The dipole moment μ_z of thioacetone from density matrices under an energy cap

Thioacetone, C₃H₆S, has the SMILES CC(C)=S, whose order numbers its heavy atoms. The conformer taken has these (x, y, z) in Å and their images under x → −x and y → −y: C1 (0, −1.27, 0.19), C2 (0, 0, −0.63), S4 (0, 0, −2.23), H on C1 (0, −2.16, −0.44), H on C1 (0.88, −1.29, 0.85). Ĥ is the Coulomb Hamiltonian of 8 electrons (32 more are frozen) in 8 orbitals: 5b₂² 10a₁² 3b₁² 6b₂² of Hartree–Fock (RHF) in cc-pVDZ, and the lowest 4 of the 10 virtual combinations closest to the STO-3G space. Its rounded integrals define a finite-basis problem, not the continuum one. Energies are in mEh, with totals counted from E(RHF) = −514.621 Eh. The Fock levels are 5b₂ −524 (34% on H), 10a₁ −494 (46% on S4), 3b₁ −384 (63% on S4), 6b₂ −329 (90% on S4), 4b₁ 165 (57% on C2), 11a₁ 505 (40% on S4), 12a₁ 563 (29% on C2) and 7b₂ 601 (27% on H). Percentages are uncertified weights of orbitals on atoms (all H together) and, below, of vectors in excitations i → a of the RHF determinant (only the largest are listed).

ψ is the lowest of 480 ¹A₁ states (in C₂v), and A is the dipole moment μ_z, Σqz over all charges q, about the centre of nuclear charge (in D). Operators are projected on these states. Enclose ⟨A⟩ in ψ by semidefinite programs over the 337 elements of the one- and two-electron density matrices, given the electron number N, the spin S and an upper bound U on the energy. Bounds are rounded outwards. Widths are taken from the printed bounds; other table entries, intermediate steps and diagnostics use unrounded values.

The one-electron matrix of A has the rounded eigenvalues −5.38, −4.28, −2.1, −2.04, −1.22, 4.38, 5.75, 5.95, and the frozen electrons add −10.46. Filling the unrounded ones from either end with 4 pairs gives A₋ = −38.1 ≤ A ≤ A₊ = 19.3. Shell by shell, RHF gives −10.455 (frozen electrons) − 2×3.429 (5b₂) + 2×1.810 (10a₁) + 2×2.876 (3b₁) + 2×5.500 (6b₂) ≈ 3.06. Every state has ⟨O†O⟩ ≥ 0 for O ~ aa (D), a†a† (Q) and a†a (G), and ⟨O†O + OO†⟩ ≥ 0 for aaa (T1) and a†aa (T2). For O ~ a†a that keep its spin and spatial symmetry, the eigenstate ψ also obeys 7 Brillouin equations ⟨[Ĥ, O]⟩ = 0 (B) and, being the lowest, stability, ⟨[O†, [Ĥ, O]]⟩ ≥ 0 (St). So ⟨A⟩ lies between the extremes of A over all density matrices that pass these tests and have ⟨Ĥ⟩ ≤ U; no gap is needed. With U = −28.56, from full CI, verified dual solutions give these intervals, whose widths are in units of 0.439, the distance from RHF's 3.059 to the uncertified true 2.620:
conditions | largest block | seconds | energy ≥ | ⟨A⟩ | width
D and occupations ≤ 2 | 15 | 0.24 | −1246 | [−13.9, 15.5] | 67
DQ | 15 | 0.30 | −85 | [−2.4, 5.9] | 19
DQG | 22 | 0.67 | −30.8 | [1.8, 3.4] | 3.6
DQG + B | 22 | 0.62 | −30.8 | [2.39, 2.77] | 0.87
DQG + T1 + T2 | 144 | 20 | −28.608 | [2.50, 2.74] | 0.55
DQG + T1 + T2 + B | 144 | 19 | −28.608 | [2.593, 2.646] | 0.12

B removes 76% of the DQG width. It cannot raise the energy bound, since the relaxed set is closed under orbital rotations. T1 and T2 take the distance from that bound to U from 2.24 to 0.048, for which a square-root law predicts a width of 1.6×√(0.048/2.24) ≈ 0.23; it is 0.24. Keeping occupations between 0 and 2, DQG + B gives [2.26, 2.84] without D, [2.29, 2.80] without Q and [−0.6, 3.1] without G.

On states of this N and S, with the squares O†O sorted by O's spin, the DQG certificates read, with rounded multipliers, A − 1.8 ⪰ 0.182(U − Ĥ) + squares, whose mean in ψ includes 67% from singlet G, 16% from triplet G and 6.0% from triplet D; and 3.4 − A ⪰ 0.184(U − Ĥ) + squares, whose mean in ψ includes 65% from singlet G, 17% from triplet G and 5.9% from triplet D. DQG's extreme one-electron density matrices (uncertified) differ most in:
element | of A | at the minimum | in ψ | at the maximum
3b₁–4b₁ | 3.91 | −0.116 | −0.047 | 0.023
10a₁–11a₁ | 2.76 | −0.010 | 0.011 | 0.031
5b₂–7b₂ | 1.55 | −0.019 | −0.001 | 0.016
6b₂–7b₂ | 1.38 | −0.024 | −0.005 | 0.008
The minimum has |⟨[Ĥ, O]⟩| = 83 for the rotation of 3b₁ into 4b₁, and a violated doublet T2 condition, led by a†(7b₂) a(7b₂) a(5b₂). The maximum has |⟨[Ĥ, O]⟩| = 81 for the rotation of 3b₁ into 4b₁, and a violated doublet T2 condition, led by a†(7b₂) a(7b₂) a(5b₂).

Looser caps give these intervals, beside the extremes over genuine states under the same cap:
cap U | all ¹A₁ states (uncertified) | DQG | DQG + B | DQG + B + St
none | – | [−38.1, 19.3] | [−37.4, 15.3] | [−19.2, 8.1]
0 (RHF) | [−0.2, 5.5] | [−0.4, 5.6] | [1.7, 3.2] | [1.7, 3.2]
−28.0 (CISD) | [2.22, 3.03] | [1.7, 3.5] | [2.36, 2.79] | [2.36, 2.79]
−28.56 (full CI) | [2.56, 2.68] | [1.8, 3.4] | [2.39, 2.77] | [2.39, 2.77]

Under the RHF and CISD caps, DQG + B gives a narrower interval than perfect knowledge of which density matrices belong to states would. With no cap, B and St leave 48% of DQG's interval, and B alone 92%. The RHF value, 3.0593, is first excluded by DQG + B, and DQG + T1 + T2 + B proves that correlation in this space lowers ⟨A⟩ by 0.413 to 0.467 D. ⟨A⟩ is positive, as DQG is the first to prove.